How small can U¹⁸⁺ be?

The uranium ion U¹⁸⁺ has 74 electrons and a fixed nucleus, with H = Σᵢ(−½∇ᵢ² − 92/rᵢ) + W (continuum, nonrelativistic, atomic units), where W sums 1/rᵢⱼ over 2701 pairs. What do bounds on energies prove about ⟨Σrᵢ⟩, ⟨Σrᵢ²⟩ and ⟨Σ1/rᵢ²⟩ in an exact ground state, of energy E?

Bounds are rounded outwards (lower ones down, upper ones up), as are the two percentages that pin ⟨Σ1/rᵢ²⟩. The gap and percentages come from the printed numbers.

The Hartree–Fock determinant [Xe] 4f¹⁴ 5d⁶ ⁵D gives E ≤ −25561. So for an observable A and any number t, a lower bound L on H + tA gives, in the ground state, t⟨A⟩ ≥ L − E ≥ L + 25561. Smearing the 74 electrons to Gaussians of width s lowers their repulsion, and their difference from a screening charge (charges q shaped like exp(−r²/a²)) has a positive Coulomb energy. Dropping that square gives Onsager's inequality W ≥ Σᵢu(rᵢ) − D, with u(r) = maxₛ[Σq erf(r/√(a² + s²))/r − 1/(√(2π)s)] and D = ΣΣqq′/√(π(a² + a′²)). That leaves independent electrons, whose lowest levels we add up. At t = 0, (q, a) = (3.4, 0.022), (13.3, 0.078), (32.1, 0.23), (24.9, 0.56) gives D ≤ 8810.65 (the unrounded sum of self-energies near 210, 905, 1787, 442 and cross terms near 630, 533, 170, 1984, 661, 1490). At a few radii, with one term for each Gaussian and the smeared electron's self-energy last, adding the terms as rounded:

r | best s | u(r) | screened charge 92 − ru
0.01 | 0.012 | 145 + 189 + 157 + 50 − 33 = 508 | 86.9
0.03 | 0.017 | 99 + 180 + 156 + 50 − 23 = 462 | 78.1
0.1 | 0.036 | 34.0 + 119.7 + 146.5 + 49.5 − 11.1 = 338.6 | 58.1
0.3 | 0.084 | 11.3 + 44.3 + 98.1 + 45.3 − 4.7 = 194.3 | 33.7
1 | 0.33 | 3.40 + 13.30 + 32.09 + 24.16 − 1.21 = 71.74 | 20.3

Lower bounds on the filled levels of −½∇² − 92/r + u are 1s² −3738.52, 2s² −665.92, 2p⁶ −646.79, 3s² −180.30, 3p⁶ −170.51, 3d¹⁰ −151.72, 4s² −56.71, 4p⁶ −52.07, 4d¹⁰ −43.28, 4f¹⁴ −31.05, 5s² −22.51, 5p⁶ −20.59, 5d⁶ −17.10, so E ≥ −17154.98 − 8810.65 ≥ −25966. That gap, 405 or 1.6% of the upper bound's size, gets divided by t, so t can't be small, while a large t distorts the atom.

The virial theorem puts the kinetic energy at T ≤ 25966. Hardy's inequality gives ⟨Σ1/rᵢ²⟩ ≤ 8T ≤ 207728. Filling oscillator shells, 2 × 1.5 + 6 × 2.5 + 12 × 3.5 + 20 × 4.5 + 30 × 5.5 + 4 × 6.5 = 341, gives ⟨Σrᵢ²⟩ ≥ 341²/2T ≥ 2.2. Filling hydrogenic ones gives ⟨Σ1/rᵢ⟩ ≤ 2√((2/2 + 8/8 + 18/18 + 32/32 + 14/50)T) ≤ 667, so ⟨Σrᵢ⟩ ≥ 74²/667 ≥ 8.2. Adding tA to the one-electron potential, and refitting the screening, gives, around the best t:

A | t | L | ⟨A⟩
Σ1/rᵢ² | −0.015 | −26690 | ≤ 75267
Σ1/rᵢ² | −0.03 | −27525 | ≤ 65467
Σ1/rᵢ² | −0.07 | −30674 | ≤ 73043
Σ1/rᵢ² | 0.03 | −24759 | ≥ 26733
Σ1/rᵢ² | 0.07 | −23486 | ≥ 29642
Σ1/rᵢ² | 0.15 | −21608 | ≥ 26353
Σrᵢ | 100 | −23779 | ≥ 17.8
Σrᵢ | 200 | −21853 | ≥ 18.5
Σrᵢ | 500 | −16914 | ≥ 17.2
Σrᵢ² | 100 | −24996 | ≥ 5.6
Σrᵢ² | 200 | −24251 | ≥ 6.5
Σrᵢ² | 500 | −22609 | ≥ 5.9

With the term 200r², (q, a) = (2.4, 0.018), (9.8, 0.06), (21.6, 0.16), (40.1, 0.33) gives D ≤ 10373.88 and, per electron, the lower bounds 1s² −3696.84, 2s² −629.04, 2p⁶ −609.22, 3s² −146.41, 3p⁶ −136.55, 3d¹⁰ −117.61, 4s² −14.89, 4p⁶ −10.44, 4d¹⁰ −2.35, 4f¹⁴ 7.63, 5s² 48.76, 5p⁶ 50.84, 5d⁶ 54.14, so H + tA ≥ −13877.00 − 10373.88 ≥ −24251. Hence ⟨Σrᵢ²⟩ ≥ (−24251 + 25561)/200 ≥ 6.5.

With the term 200r, (q, a) = (2.4, 0.018), (9.6, 0.06), (25.7, 0.16), (36.3, 0.34) gives D ≤ 10638.95 and, per electron, the lower bounds 1s² −3685.12, 2s² −608.46, 2p⁶ −590.32, 3s² −114.39, 3p⁶ −105.46, 3d¹⁰ −88.58, 4s² 27.73, 4p⁶ 31.79, 4d¹⁰ 39.06, 4f¹⁴ 47.77, 5s² 94.06, 5p⁶ 95.96, 5d⁶ 98.98, so H + tA ≥ −11213.08 − 10638.95 ≥ −21853. Hence ⟨Σrᵢ⟩ ≥ (−21853 + 25561)/200 ≥ 18.5.

The term −0.03/r² lowers the effective l of s states to √(¼ − 0.06) − ½ = −0.064. Then (q, a) = (3.3, 0.02), (12.8, 0.074), (31.2, 0.22), (26.4, 0.54) gives D ≤ 8945.19 and, per electron, the lower bounds 1s² −4321.12, 2s² −725.72, 2p⁶ −660.98, 3s² −193.38, 3p⁶ −173.07, 3d¹⁰ −152.23, 4s² −60.11, 4p⁶ −52.59, 4d¹⁰ −43.25, 4f¹⁴ −30.79, 5s² −23.42, 5p⁶ −20.66, 5d⁶ −17.03, so H + tA ≥ −18579.34 − 8945.19 ≥ −27525. Hence ⟨Σ1/rᵢ²⟩ ≤ (−27525 + 25561)/(−0.03) ≤ 65467.

For comparison, per electron in the determinant's (not canonical) orbitals:

subshell | ⟨1/r²⟩ | ⟨r⟩ | ⟨r²⟩
1s | 16758 | 0.0164 | 0.000361
2s | 1901 | 0.0687 | 0.00553
2p | 635 | 0.0580 | 0.00406
3s | 446 | 0.171 | 0.0333
3p | 149 | 0.162 | 0.0304
3d | 87.6 | 0.141 | 0.0230
4s | 122 | 0.364 | 0.149
4p | 40.7 | 0.363 | 0.149
4d | 22.9 | 0.359 | 0.148
4f | 14.1 | 0.345 | 0.138
5s | 33.6 | 0.730 | 0.591
5p | 11.1 | 0.753 | 0.632
5d | 5.91 | 0.806 | 0.728
sum over all 74 | 44874 | 25.4 | 14.5

So ⟨Σ1/rᵢ²⟩, of which 1s supplies 75%, is pinned between 66% and 146% of the determinant's value. The bound on ⟨Σrᵢ⟩ reaches 73% (from T alone, 32%), and that on ⟨Σrᵢ²⟩, of which 5d supplies 30%, reaches 45% (from T alone, 15%). Neither gets an upper bound, since for t < 0 the energy is unbounded below.